Two coupled potential curves

A particle on the line with two internal states has H = −d²/dx² + [[V₁, C], [C, V₂]] (ħ²/2m = 1), with V₁ = x² + 2x, V₂ = x² and C = 2. Enclose its lowest energy E₀.

Bounds are rounded outwards (lower ones down, upper ones up). Gaps and percentages come from the rounded numbers as printed.

Each channel obeys −d²/dx² ≥ W′ − W² with a W of its own. So with Uᵢ = Vᵢ + Wᵢ′ − Wᵢ², H ≥ E if U₁ > E and (U₁ − E)(U₂ − E) ≥ C² everywhere.

The uncoupled oscillators' W₁ = x + 1 and W₂ = x give the constants 0 and 1, so E₀ ≥ 1/2 − √((1/2)² + 4) = 1/2 − √17/2 > −1.5616.

Take W₁ = W₂ = 13x/15 + 17/30, and E = −37/25. Then
  U₁ − E = 56x²/225 + 229x/225 + 1823/900 = (56/225)(x + 229/112)² + 16549/16800
  U₂ − E = 56x²/225 − 221x/225 + 1823/900
  (U₁ − E)(U₂ − E) − C² = 3136x⁴/50625 + 448x³/50625 + 29x²/3375 + 3646x/50625 + 83329/810000 = (3136/50625)(x² + x/14 − 1/2)² + (79/1125)(x + 43/79)² + 31561/474000
so E₀ ≥ −37/25 = −1.48.

Upper bound. Put exp(−a(x − bᵢ)²/2) in channel i, with overlap exp(−a(b₁ − b₂)²/4). For a = 11/12, b₁ = −3/4 and b₂ = −5/12, the channels' energies are 11/24 + 6/11 − 15/16 = 35/528 and 11/24 + 6/11 + 25/144 = 1865/1584, and their coupling is 2e^(−11/432). So E₀ ≤ 985/1584 − √((5/9)² + 4e^(−11/216)) < −1.4054.

So −1.4800 ≤ E₀ ≤ −1.4054, a gap of 8.1% of the height above the lower adiabatic curve's minimum (0.924). Numerically (uncertified) E₀ ≈ −1.40641. On the same scale the lower bounds −1.5616 and −1.4800 miss it by 17% and 8.0%, and the upper by 0.11%.